Temple and Schur bounds for Fe₄ as a sulfide-bridged chain

Sites 1, 4 are Fe³⁺ (s = 5/2); sites 2, 3 are Fe²⁺ (s = 2). H = Σ J Sᵢ·Sⱼ over 3 bonds (model values, cm⁻¹):
J = 200 on 1–2
J = 150 on 3–4
J = 100 on 2–3
Bound E(S), the lowest energy of total spin S, and find the ground state's spin.

Bounds are rounded outwards (lower ones down, upper ones up), and the squared elements w and the terms of Schur's sum are rounded up. Errors and differences come from the printed numbers.

With S(…) summing spins, H is H₀ = 200 S₁·S₂ + 150 S₃·S₄ plus V = 100 S₂·S₃. If S(1,2) and S(3,4) have spins a and b, H₀ has Kambe's levels ε = 100 a(a+1) + 75 b(b+1) − 2581.25. Also 100 S₂·S₃ ≥ −100×2×(2 + 1) = −600.

By Weyl, a sector's nth level is at least its nth ε − 600; ρ is this bound for n = 2. Its first Kambe state has ⟨H⟩ = η ≥ E, where each bond of V adds J × projection factors × the dot product of the groups it joins. V's squared elements w to other states follow from 6j symbols, and only nonzero ones are listed. Temple gives E ≥ η − Σw/(ρ − η) if η < ρ. The Schur complement gives E ≥ L if L < ρ and Σ w/(ε − 600 − L) ≤ η − L.

S = 0, 5 multiplets: (a, b) = (1/2, 1/2) at ε = −2450, (3/2, 3/2) at −1925, (5/2, 5/2) at −1050, (7/2, 7/2) at 175, …
  η = −2450 + 100×(−4/3)×(−4/3)×(−3/4) = −7750/3, between −2583.4 and −2583.3, and ρ = −2525.
  To (3/2, 3/2) at −1925: w = 100²×98/9 < 108889
  Temple: E ≥ −2583.4 − 108889/58.3 ≥ −4452, worse than Weyl's −3050.
  Schur: L = −2886 works, as 108889/361 ≤ 301.7 ≤ 302.6.

S = 1, 13 multiplets: (a, b) = (1/2, 1/2) at ε = −2450, (1/2, 3/2) at −2225, (3/2, 1/2) at −2150, (3/2, 3/2) at −1925, …
  η = −2450 + 100×(−4/3)×(−4/3)×(1/4) = −21650/9, between −2405.6 and −2405.5, and ρ = −2825.
  To (1/2, 3/2) at −2225: w = 100²×224/81 < 27655
  To (3/2, 1/2) at −2150: w = 100²×224/81 < 27655
  To (3/2, 3/2) at −1925: w = 100²×490/81 < 60494
  Temple fails, as η ≥ ρ.
  Schur: L = −2940 works, as 27655/115 + 27655/190 + 60494/415 ≤ 240.5 + 145.6 + 145.8 = 531.9 ≤ 534.4.

S = 2, 18 multiplets: (a, b) = (1/2, 3/2) at ε = −2225, (3/2, 1/2) at −2150, (3/2, 3/2) at −1925, (1/2, 5/2) at −1850, …
  η = −2225 + 100×(−4/3)×(2/15)×(3/4) = −6715/3, between −2238.4 and −2238.3, and ρ = −2750.
  To (3/2, 1/2) at −2150: w = 100²×49/9 < 54445
  To (3/2, 3/2) at −1925: w = 100²×28/225 < 1245
  To (1/2, 5/2) at −1850: w = 100²×64/25 = 25600
  To (3/2, 5/2) at −1550: w = 100²×98/25 = 39200
  Temple fails, as η ≥ ρ.
  Schur: L = −2860 works, as 54445/110 + 1245/335 + 25600/410 + 39200/710 ≤ 495 + 3.8 + 62.5 + 55.3 = 616.6 ≤ 621.6. Weyl's −2825 is better.

S = 3, 20 multiplets: (a, b) = (3/2, 3/2) at ε = −1925, (1/2, 5/2) at −1850, (5/2, 1/2) at −1650, (3/2, 5/2) at −1550, …
  η = −1925 + 100×(2/15)×(2/15)×(9/4) = −1921, and ρ = −2450.
  To (1/2, 5/2) at −1850: w = 100²×28/5 = 56000
  To (5/2, 1/2) at −1650: w = 100²×28/5 = 56000
  To (3/2, 5/2) at −1550: w = 100²×64/625 = 1024
  To (5/2, 3/2) at −1425: w = 100²×64/625 = 1024
  To (5/2, 5/2) at −1050: w = 100²×1296/625 = 20736
  Temple fails, as η ≥ ρ.
  Schur: L = −2574 works, as 56000/124 + 56000/324 + 1024/424 + 1024/549 + 20736/924 ≤ 451.7 + 172.9 + 2.5 + 1.9 + 22.5 = 651.5 ≤ 653. Weyl's −2525 is better.

Diagonalization certifies −2729.924 ≤ E(0) ≤ −2729.923. Errors from that upper end, relative to η − E ≈ −2583.3 + 2729.923 = 146.623, with Schur and Ritz keeping the lowest Kambe states exactly:
  Weyl: ≥ −3050 (218%)
  Temple: ≥ −4452 (1174%)
  1 state: ≥ −2886 (106%), ≤ −2583.3 (100%)
  2 states: ≥ −2734.1 (2.8%), ≤ −2721.2 (5.9%)
  3 states: ≥ −2729.940 (0.012%), ≤ −2729.81 (0.077%)
Second-order perturbation theory, −2583.3 − 108889/525 ≈ −2791, is too low by 42% of η − E.

For other spins Weyl gives E(4) ≥ −2150 from (3/2, 5/2), E(5) ≥ −1650 from (5/2, 5/2), E(6) ≥ −1125 from (5/2, 7/2), and no less for the rest. That leaves S = 0, 1 and 2 open. With every sector diagonalized, E(0) ≤ −2729.923 and any other spin has E ≥ −2670, so 0 is lowest, by at least 59.923 cm⁻¹.